A moment bootstrap for the extended Hubbard model on a chain with triangles, four-rings and six sites per cell at n = 1

Spin-½ electrons move on an infinite one-dimensional lattice with sites A, B, C, D, E and F in each cell. Each cell's bonds, with the far end's cell offset in brackets, are of four types:
  α: A–D, A–F, D–E, E–F
  β: B–C
  γ: B–F, C–D, B–D(1), C–F(1)
  δ: D–F
Coordination numbers are 2 for A and E, 3 for B and C, and 5 for D and F.

  H = Σ_bonds [−t T_ij + V q_i q_j] + Σ_sites (U/2) q_i²,

with T_ij = Σ_σ (c†_iσ c_jσ + h.c.) and q_i = n_i − 1. Here t = 1, V = −0.5 and U = 3. There is n = 1 electron per site, and e is the ground-state energy per site. Which families of operators raise the lower bound on e most?

Bounds on e are rounded outwards (lower ones down, upper ones up). Gaps and percentages come from the rounded bounds.

For any operators O_a, the matrix ⟨O_a† O_b⟩ is positive semidefinite. The expectation values (moments) of a ground state averaged over the symmetries of H obey this. So the least energy of all symmetric moments that do, and that have the given density, is a lower bound, which a sum of squares certifies. Sites are named by position, so B1 is site B of cell 1. The equations of motion
  [c↑(A0), H] = 3(n↓(A0) − ½) c↑(A0) − [c↑(D0) + c↑(F0)] − 0.5 [q(D0) + q(F0)] c↑(A0),
  [c↑(B0), H] = 3(n↓(B0) − ½) c↑(B0) − [c↑(C0) + c↑(F0) + c↑(D1)] − 0.5 [q(C0) + q(F0) + q(D1)] c↑(B0),
  [c↑(D1), H] = −[c↑(B0) + c↑(A1) + c↑(C1) + c↑(E1) + c↑(F1)] + 3(n↓(D1) − ½) c↑(D1) − 0.5 [q(B0) + q(A1) + q(C1) + q(E1) + q(F1)] c↑(D1)
suggest which O to try.

Positive density matrices on single bonds, kept throughout, give e ≥ −2.3650. At that optimum the amplitudes g = ⟨c†_i↑ c_j↑⟩ around site D have Σg² = 5 × 0.472² ≈ 1.114, above Pauli's limit ⟨n↑⟩(1 − ⟨n↑⟩) = 0.500 × 0.500 ≈ 0.250. Operators are taken from windows: those of radius 0 to 2, counted in bonds, around the sites A0 B0 C0 D0 E0 F0 hold 6, 10 and 16 sites. Taking as O every c_i and c†_i in the largest window gives −1.2792. That optimum has Σg² = 2 × 0.204² + 2 × 0.230² + 0.123² ≈ 0.204. The site is empty, spin up, spin down or doubly occupied with probabilities 0.028, 0.472, 0.472 and 0.028, for which Cauchy–Schwarz allows 0.472(√0.028 + √0.028)² ≈ 0.053, so no state has these moments. Adding b_iσ = (2n_i,−σ − 1)c_iσ gives −1.0587. With windows of radius 0, 1 and 2 this bound is −1.2287, −1.0708 and −1.0587.

Upper bounds come from trial states. Uncorrelated sites, filled at random so as to minimize just the on-site terms, have energy 0. A Hartree–Fock state in a doubled cell (local spins up to 0.39, hardly any net spin) gives e ≤ −0.7011. Matrix-product states of bond dimension 16, 40 and 100 give e ≤ −0.7624, −0.7840 and −0.7914. A gap is the distance from a lower bound to −0.7914, relative to the energy 0.7914 gained over the uncorrelated sites.

Each round now tries every remaining family and keeps the best. One-site operators fill the window of radius 1, and the others that of radius 0, which has 8 bonds. Here a pair i, j is a bond; a triple i, j, k is any three connected sites; l is two bonds from i; S is the spin. Adjoints and all spin components are included. The 3-site ρ is the density matrix of the sites A0 D0 F0 and B0 C0 D0. A ground state also has ⟨[H, O]⟩ = 0, which is tried for number-conserving O of low degree whose equation needs no new moments. Trials above a size limit were skipped. Each entry is the rise of the rounded lower bound, in percent of the distance 0.2673 from −1.0587 to the upper bound, and 0 stands for anything under 0.05.
family | new moments at first | round 1 | round 2 | round 3 | round 4 | round 5 | round 6
{n_i, n_i², S_i, c†_i c_j} | 133 | 28.1 | 6.2 | 0.4 | 0 | 0 | not tried
{c_i c_i, c_i c_j} | 51 | 0.1 | 0 | 0 | 0.1 | 0 | 0
q_i c_j | 150 | 40.0 | kept | kept | kept | kept | kept
S_i c_j | 164 | 39.1 | 22.8 | kept | kept | kept | kept
c†_i c_j c_j | 151 | 13.0 | 7.3 | 4.0 | 2.7 | 2.4 | kept
S_i S_j | 20 | 8.3 | 0 | 0 | 0 | 0 | 0
q_i q_j | 13 | 0 | 0 | 0 | 0 | 0 | 0
S_i b_j | 164 | 19.1 | 4.3 | 2.6 | not tried | not tried | not tried
q_i b_j | 150 | 26.0 | 4.8 | 2.4 | not tried | not tried | not tried
c†_i c_j c_k | 852 | 27.8 | 16.1 | 8.7 | kept | kept | kept
S_i c_l | 154 | 7.4 | 12.0 | 5.5 | 3.3 | kept | kept
S_i S_l | 20 | 0 | 0 | 0 | 0 | 0 | 0
3-site ρ | 116 | 32.8 | 7.5 | 2.6 | 0.4 | 0.4 | not tried
⟨[H, O]⟩ = 0 | 0 | no equations | 0.1 | 0.7 | 0.7 | 0.5 | 0.5
Once S_i c_j is in, the gain from ⟨[H, O]⟩ = 0 grows from 0.1% to 0.7%. Most of what 3-site ρ offered in round 1 is also supplied by q_i c_j. Most of what {n_i, n_i², S_i, c†_i c_j} offered in round 1 is also supplied by q_i c_j.

In the ladder each row adds to those above it. The last columns are some uncertified means at one optimum. Sums and limits use their unrounded values.
added | moments | largest matrix | seconds for this solve alone | lower bound | gap | T_ij on α | T_ij on γ | S_i·S_j on α | S_i·S_j on γ | S_i·S_j on δ | Σg² | its Cauchy–Schwarz limit
bonds only | 42 | 4 | <0.1 | −2.3650 | 199% | 1.888 | 1.888 | −0.499 | −0.499 | −0.499 | 1.114 | 0.223
c_i | 62 | 16 | <0.1 | −1.2792 | 62% | 0.817 | 0.920 | −0.708 | −0.708 | −0.708 | 0.204 | 0.053
b_i | 111 | 32 | <0.1 | −1.0587 | 34% | 0.812 | 0.842 | −0.487 | −0.490 | −0.426 | 0.187 | 0.225
q_i c_j | 261 | 48 | 0.1 | −0.9518 | 20% | 0.779 | 0.803 | −0.459 | −0.417 | −0.237 | 0.172 | 0.209
S_i c_j | 452 | 64 | 0.3 | −0.8909 | 13% | 0.724 | 0.831 | −0.183 | −0.154 | −0.007 | 0.167 | 0.214
c†_i c_j c_k | 1282 | 136 | 4 | −0.8676 | 9.6% | 0.716 | 0.848 | −0.167 | −0.141 | −0.005 | 0.169 | 0.214
S_i c_l | 1451 | 150 | 6 | −0.8589 | 8.5% | 0.717 | 0.845 | −0.167 | −0.138 | −0.0002 | 0.167 | 0.214
c†_i c_j c_j | 1575 | 166 | 10 | −0.8526 | 7.7% | 0.716 | 0.848 | −0.167 | −0.138 | 0.0004 | 0.168 | 0.216
⟨[H, O]⟩ = 0 | 1575 | 166 | 10 | −0.8513 | 7.6% | 0.726 | 0.843 | −0.168 | −0.135 | 0.004 | 0.169 | 0.219
A spin with five neighbours has Σ_j S_i·S_j ≥ −1.75. In the row 'q_i c_j', site D holds a spin with probability 0.701, which allows −1.227, yet the sum is −1.989. The later rows respect this to 0.01 at that site.

From the bound −0.8513 after round 6, leaving out c_i costs 0.1322; b_i costs 0.0512; q_i c_j costs 0.0443; S_i c_j costs 0.0288; c†_i c_j c_k costs 0.0143; S_i c_l costs 0.0072; c†_i c_j c_j costs 0.0063; ⟨[H, O]⟩ = 0 costs 0.0013.

The gap 0.0599 of the best bound splits among the terms of H by the difference of their uncertified means:
term | coefficient per site | mean in the bound | in the best trial state | part of the gap
q_i² on A and E | 0.5 | 0.165 | 0.195 | 0.015
q_i² on B and C | 0.5 | 0.284 | 0.311 | 0.014
q_i² on D and F | 0.5 | 0.328 | 0.344 | 0.008
T_ij on α bonds | −2/3 | 0.726 | 0.772 | −0.031
q_i q_j on α bonds | −1/3 | −0.048 | −0.057 | 0.003
T_ij on β bonds | −1/6 | 0.898 | 1.162 | −0.044
q_i q_j on β bonds | −1/12 | −0.048 | −0.094 | 0.004
T_ij on γ bonds | −2/3 | 0.843 | 0.682 | 0.107
q_i q_j on γ bonds | −1/3 | −0.041 | −0.045 | 0.001
T_ij on δ bonds | −1/6 | 0.477 | 0.588 | −0.019
q_i q_j on δ bonds | −1/12 | −0.014 | −0.033 | 0.002

Result: −0.8513 ≤ e ≤ −0.7914, a gap of 7.6%. The best mean-field energy found, −0.7011, is too high by 0.0903 to 0.1502.